Bounds at every coupling for a Coulomb-plus-linear potential in three dimensions

A particle in three dimensions has H = −∇² + V with V = −1/r + gr (ħ²/2m = 1). E₀ is its lowest energy with angular momentum ℓ = 1. Enclose E₀ for every g > 0 between two values of a single function.

Bounds are rounded outwards (lower ones down, upper ones up). Percentage gaps come from the rounded numbers as printed.

Writing ψ = rYf(r), with Y a spherical harmonic, makes f a radial function in 5 dimensions, with ∇²f = f″ + 4f′/r and weight r⁴.

With s = 1/⟨1/r⟩, the square ‖f′ + af‖² ≥ 0 at the best a puts the kinetic energy at or above 4/s², and ⟨r⟩ ≥ s. So E₀ ≥ ε(g), the minimum of Φ(s) = gs − 1/s + 4/s². Setting Φ′ = 0 gives
  g = 8/s³ − 1/s² and ε = 12/s² − 2/s
which is the global minimum, as Φ(t) − ε = (t − s)²[4/s² + gt]/t².

The state f = e^(−ar) with a = 2/s saturates the first inequality, but has ⟨r⟩ = 5/(2a) = 5s/4. So ε(g) ≤ E₀ ≤ ε(5g/4), and as g → ∞ the ratio of the bounds tends to (5/4)^(2/3) ≈ 1.16. At g = 1/10, 1 and 10, Φ is least near s = 3.545, 1.834 and 0.8924, and at 5/4 times those couplings near 3.340, 1.713 and 0.8308.

At three couplings, the last bounds on E₀ and their gap as a share of the kinetic energy are
g | lower | upper | numerical (uncertified) | kinetic energy (uncertified) | gap
1/10 | 0.390 | 0.477 | 0.462 | 0.347 | 25%
1 | 2.47 | 2.93 | 2.83 | 1.32 | 35%
10 | 12.82 | 14.98 | 14.48 | 5.59 | 39%